A bound from hypervirial identities for a quadratic-plus-quartic potential in two dimensions

(a) A particle in two dimensions has H = −∇² + V with V = 4r⁴ − r²/2 (ħ²/2m = 1). E₀ is its lowest energy. Bound E₀ from below using only the relations between the moments of an eigenstate.
(b) As in (a), with V = 9r⁴ − r²/2.

Bounds are rounded outwards (lower ones down, upper ones up). Gaps and percentages come from the rounded numbers as printed.

(a) The ground state has no node, so work among radial states. Here ∇²ψ = ψ″ + ψ′/r, with weight r.

In an eigenstate the commutator of H with rⁿ⁺¹ d/dr averages to zero. Eliminating ψ′² by the equation of motion leaves E⟨rⁿ⟩ = ⟨rⁿV + rⁿ⁺¹V′/(2n + 2)⟩ − (n³/(4(n + 1)))⟨rⁿ⁻²⟩. A combination of these reads E⟨w⟩ = ⟨wU⟩, and if its weight w(r) is positive then E ≥ inf U.

Here
  n = 0: E = ⟨12r⁴ − r²⟩
  n = 2: E⟨r²⟩ = ⟨20r⁶/3 − 2r⁴/3 − 2/3⟩
  n = 4: E⟨r⁴⟩ = ⟨28r⁸/5 − 3r⁶/5 − 16r²/5⟩
The weight w = r⁴ − 3r²/2 + 5/8 = (r² − 3/4)² + 1/16 gives wU = 28r⁸/5 − 53r⁶/5 + 17r⁴/2 − 153r²/40 + 1, and
  (8r⁴ − 12r² + 5)(U − 4/3) = 224r⁸/5 − 424r⁶/5 + 172r⁴/3 − 73r²/5 + 4/3 = (224/5)(r⁴ − 53r²/56 + 1/6)² + (49/80)(r² − 8/21)² + 929r⁴/560 ≥ 0
so E₀ ≥ 4/3 > 1.33.

Upper bound. The mean energy of any trial state is at least E₀. The state ψ = e^(−ar²/2) has ⟨rⁿ⁺²⟩/⟨rⁿ⟩ = (n + 2)/(2a), and kinetic energy a. So ⟨H⟩ = a + 8/a² − 1/(2a), which has a minimum near a = 2.45, and a = 5/2 gives E₀ ≤ 5/2 + 32/25 − 1/5 = 179/50 = 3.58.

So 1.33 ≤ E₀ ≤ 3.58, a gap of 64% of the zero-point energy (3.53). Numerically (uncertified) E₀ ≈ 3.514. On the same scale the lower bound misses it by 62%, and the upper by 1.9%.

(b) Here
  n = 0: E = ⟨27r⁴ − r²⟩
  n = 2: E⟨r²⟩ = ⟨15r⁶ − 2r⁴/3 − 2/3⟩
  n = 4: E⟨r⁴⟩ = ⟨63r⁸/5 − 3r⁶/5 − 16r²/5⟩
The weight w = r⁴ − 6r²/5 + 2/5 = (r² − 3/5)² + 1/25 gives wU = 63r⁸/5 − 93r⁶/5 + 58r⁴/5 − 18r²/5 + 4/5, and
  (5r⁴ − 6r² + 2)(U − 11/6) = 63r⁸ − 93r⁶ + 293r⁴/6 − 7r² + 1/3 = (r² − 2/3)²[63(r² − 3/28)² + 3/112] + 9r⁶/2 + 25r⁴/12 ≥ 0
so E₀ ≥ 11/6 > 1.83.

Upper bound. The state ψ = e^(−ar²/2) has ⟨rⁿ⁺²⟩/⟨rⁿ⟩ = (n + 2)/(2a), and kinetic energy a. So ⟨H⟩ = a + 18/a² − 1/(2a), which has a minimum near a = 3.25, and a = 3 gives E₀ ≤ 3 + 2 − 1/6 = 29/6 < 4.84.

So 1.83 ≤ E₀ ≤ 4.84, a gap of 64% of the zero-point energy (4.73). Numerically (uncertified) E₀ ≈ 4.719. On the same scale the lower bound misses it by 61%, and the upper by 2.6%.